A two-dimensional positive trion: a moment bootstrap for the energy, and which identities to add

Particles 1, 2 and 3 move in the xy plane with masses 2.5, 2.5 and 1 and charges 1, 1 and −1, and their centre of mass is at rest. The distances of 1 and 2 from 3 are a and b, and from each other u. Throughout, ∇² stands for Σ∇ᵢ²/mᵢ and ∇f·∇g for Σ∇ᵢf·∇ᵢg/mᵢ, summed over the moving particles. E is the ground-state energy. In units with ħ = 1, in which the Coulomb energy of unit charges at unit distance is 1,
  H = −∇²/2 + V, with V = −1/a − 1/b + 1/u.
A large variational calculation gives E ≈ −1.63789 (computed), and the continuum starts at −10/7. The task is to prove a lower bound without a basis set.

Use Hylleraas's coordinates s = a + b, t = a − b and u. Let p = ab, and let c = (a² + b² − u²)/(2ab) be the cosine of the angle at 3. So V = 1/u − s/p, and the configurations are |t| ≤ u ≤ s. The lowest state is unique and has no nodes, so it is a function of s, t and u that is even in t. With Δ = ∇²,
  |∇s|² = 14/5 + 2c, |∇t|² = 14/5 − 2c, |∇u|² = 4/5, ∇s·∇t = 0, ∇s·∇u = 2s(1 − c)/(5u), ∇t·∇u = 2t(1 + c)/(5u), Δs = 7s/(5p), Δt = −7t/(5p), Δu = 4/(5u).

Let ψ be the lowest state, ⟨X⟩ the mean of X with weight |ψ|², and g = ∇ ln ψ. For any function f, ⟨f(H − E)⟩ = 0, which after integrating by parts reads
  ⟨f|g|²/2 + f(V − E) − Δf/4⟩ = 0.
For any vector field Y, integrating by parts gives
  ⟨Y·g + div Y/2⟩ = 0,
where div(h∇v) = ∇h·∇v + hΔv. Here Y and ∇f must stay bounded near the charges, have no jumps, and grow at most like a power, so that no boundary term is left. The bootstrap keeps a few of these identities, forgets that they come from a wave function, and allows any probability distribution of the configuration and of g that satisfies them. The bound is the lowest energy of any allowed distribution. An identity that this distribution already satisfies can't improve it alone. One that it violates may not either, if other distributions tie with it. To prove a bound, add the identities with multipliers, so that f and Y become sums, and κ multiplies the virial theorem, ⟨|g|²/2 − V′/2⟩ = 0, where V′ is the derivative of V with respect to a dilation, which multiplies each term by its degree in length. Completing the square in g gives
  ⟨f(V − E) − κV′/2 − Δf/4 + div Y/2 − |Y|²/(2(f + κ))⟩ ≤ 0, provided that f ≥ 0 and f + κ ≥ 0.
So if the function in these brackets is nowhere negative with E₀ in place of E, then (E − E₀)⟨f⟩ ≥ 0, and E ≥ E₀. “Proved” means that this was verified rigorously for all configurations by Bernstein subdivision. Proved bounds are rounded down, and the gaps and their percentages come from the bounds and E as printed. Limits are for ε → 0⁺, and a vanishing probability can still add to a mean that is large there. The distributions are rounded, so they meet even the kept identities only to within about 3% of their terms.

Each round scans a list of 25 simple identities for single additions, taking each f with its matching Y. It also looks for groups, by adding all the identities up to some degree and, if they gain, dropping the least useful in turn. It sets aside additions that gain too little, are numerically doubtful, or would bring more than 8 new identities or 20 in all. Of the rest it keeps the one with the largest estimate of ln(old gap/new gap)/(n + 1), even if another has a better bound. Here n is the number of identities added, and the gap is to the computed E. Any other additions shown are picked afterwards, and only if their bounds are worse and don't nearly tie. The tests on the distributions also come afterwards, and play no part in the choice.

Start with (1) and (2):
  (1) f = 1: ⟨|g|²⟩/2 + ⟨1/u⟩ − ⟨s/p⟩ − E = 0.
  (2) Y = ∇s: ⟨∇s·g⟩ + 7⟨s/p⟩/10 = 0.
With f = 1 and Y = 1.43∇s, E ≥ −5 is proved, which leaves a gap of 3.4 to the computed E.
The allowed distribution with the lowest energy is about this one (computed), which no wave function has:
  probability 1 at s = 2/ε, t = 1/ε, u = 1/ε (both far away, in line on the same side of 3), with g = −1.43∇s
  probability 4.9ε at s = 1 + ε, t = 1, u = 1 (particle 2 at 3, in line on the same side of 3), with g = −1.43∇s

Round 1. Some of the candidate identities, tested on this distribution with E = −5:
  (3) f = u: ⟨u|g|²⟩/2 − ⟨1/u⟩/5 + 1 − ⟨su/p⟩ − E⟨u⟩ = 0.
    Here the left side tends to +∞.
  (4) Y = u∇s: ⟨u∇s·g⟩ + ⟨s(1 − c)/u⟩/5 + 7⟨su/p⟩/10 = 0.
    Here the left side tends to −∞.
  (5) Y = t∇t: ⟨t∇t·g⟩ + 7/5 − 7⟨t²/p⟩/10 − ⟨c⟩ = 0.
    Here the left side is 0 + 1.40 − 7.79 − 1.00 ≈ −7.39.
  (6) f = s: ⟨s|g|²⟩/2 + ⟨s/u⟩ − 7⟨s/p⟩/20 − ⟨s²/p⟩ − E⟨s⟩ = 0.
    Here the left side tends to +∞.
  (7) Y = s∇s: ⟨s∇s·g⟩ + 7/5 + 7⟨s²/p⟩/10 + ⟨c⟩ = 0.
    Here the left side tends to −∞.
  (8) Y = u∇u: ⟨u∇u·g⟩ + 4/5 = 0.
    Here the left side is 0 + 0.800 ≈ 0.800.
  (9) Y = ∇u: ⟨∇u·g⟩ + 2⟨1/u⟩/5 = 0.
    Here the left side is 0 + 0 ≈ 0.00.
Adding identities to those kept so far would give (computed):
  (6) and (7): no gain (meaning under about 1% of what is left to gain)
  (3), (4), (5) and (8): E ≥ −1.9
  (9): no gain
Keep (3), (4), (5) and (8). Leaving one of them out would give, for example (computed):
  (3), (4) and (5) alone: E ≥ −2.2
With f = 1 + 2.646u and Y = (1.5 + 2.18u)∇s − 1.6t∇t + 2u∇u, E ≥ −1.91 is proved, which leaves a gap of 0.27.

Round 2. Some of the candidate identities:
  (10) The virial theorem, from ⟨[H, G]⟩ = 0 for the generator G of dilations: ⟨|g|²⟩/2 + ⟨1/u⟩/2 − ⟨s/p⟩/2 = 0.
  (11) f = t²: ⟨t²|g|²⟩/2 − 7/5 + ⟨t²/u⟩ + 7⟨t²/p⟩/10 + ⟨c⟩ − ⟨st²/p⟩ − E⟨t²⟩ = 0.
  (12) Y = t²∇s: ⟨t²∇s·g⟩ + 7⟨st²/p⟩/10 = 0.
  (13) Y = st∇t: ⟨st∇t·g⟩ + 7⟨s⟩/5 − 7⟨st²/p⟩/10 − ⟨sc⟩ = 0.
  (14) f = s²: ⟨s²|g|²⟩/2 − 7/5 + ⟨s²/u⟩ − 7⟨s²/p⟩/10 − ⟨c⟩ − ⟨s³/p⟩ − E⟨s²⟩ = 0.
Adding identities to those kept so far would give (computed):
  (9): E ≥ −1.871
  (10): no gain
  (6), (7), (9), (10), (11), (12), (13) and (14): E ≥ −1.736
Keep (6), (7), (9), (10), (11), (12), (13) and (14). Leaving one of them out would give, for example (computed):
  (6), (7), (9), (11), (12), (13) and (14) alone: E ≥ −1.764
  (6), (7), (9), (10), (11), (12) and (14) alone: E ≥ −1.834
With f = 1 + 0.7s + 2.41u + 0.1s² + 0.48t², Y = (2.822 + 1.2s + 1.35u + 0.47t²)∇s + (−1.5t − 0.36st)∇t + (3.97u − 3)∇u and κ = 1.4, E ≥ −1.74 is proved, which leaves a gap of 0.10.

Round 3. Some of the candidate identities:
  (15) Y = s²∇s: ⟨s²∇s·g⟩ + 2⟨s(7 + 5c)⟩/5 + 7⟨s³/p⟩/10 = 0.
  (16) Y = tu∇t: ⟨tu∇t·g⟩ + ⟨t²(1 + c)/u⟩/5 + 7⟨u⟩/5 − 7⟨t²u/p⟩/10 − ⟨uc⟩ = 0.
  (17) Y = s∇u: ⟨s∇u·g⟩ + ⟨s(3 − c)/u⟩/5 = 0.
  (18) f = u²: ⟨u²|g|²⟩/2 − 4/5 + ⟨u⟩ − ⟨su²/p⟩ − E⟨u²⟩ = 0.
  (19) Y = u²∇s: ⟨u²∇s·g⟩ + 2⟨s(1 − c)⟩/5 + 7⟨su²/p⟩/10 = 0.
  (20) f = su: ⟨su|g|²⟩/2 + ⟨s(c − 2)/u⟩/5 + ⟨s⟩ − 7⟨su/p⟩/20 − ⟨s²u/p⟩ − E⟨su⟩ = 0.
  (21) Y = su∇s: ⟨su∇s·g⟩ + ⟨s²(1 − c)/u⟩/5 + 7⟨u⟩/5 + 7⟨s²u/p⟩/10 + ⟨uc⟩ = 0.
Adding identities to those kept so far would give (computed):
  (15): no gain
  (16): E ≥ −1.731
  (17), (18), (19), (20) and (21): E ≥ −1.698
Keep (17), (18), (19), (20) and (21). Leaving one of them out would give, for example (computed):
  (17), (18), (19) and (20) alone: E ≥ −1.717
  (17), (18), (19) and (21) alone: E ≥ −1.715
With f = 1 + 0.62s + 3.25u + 0.03s² + 1.5su + 0.647t² − 1.3u², Y = (3.245 + 0.9s + 2.92u + 1.3su + 0.4t² − u²)∇s + (−1.77t − 0.57st)∇t + (−3.2 − s + 5.4u)∇u and κ = 2, E ≥ −1.7 is proved, which leaves a gap of 0.062.
One more round was tried, but did not end in a better proved bound.

With 19 identities, the gap is 1.8% of the first one, and 30% of the binding energy.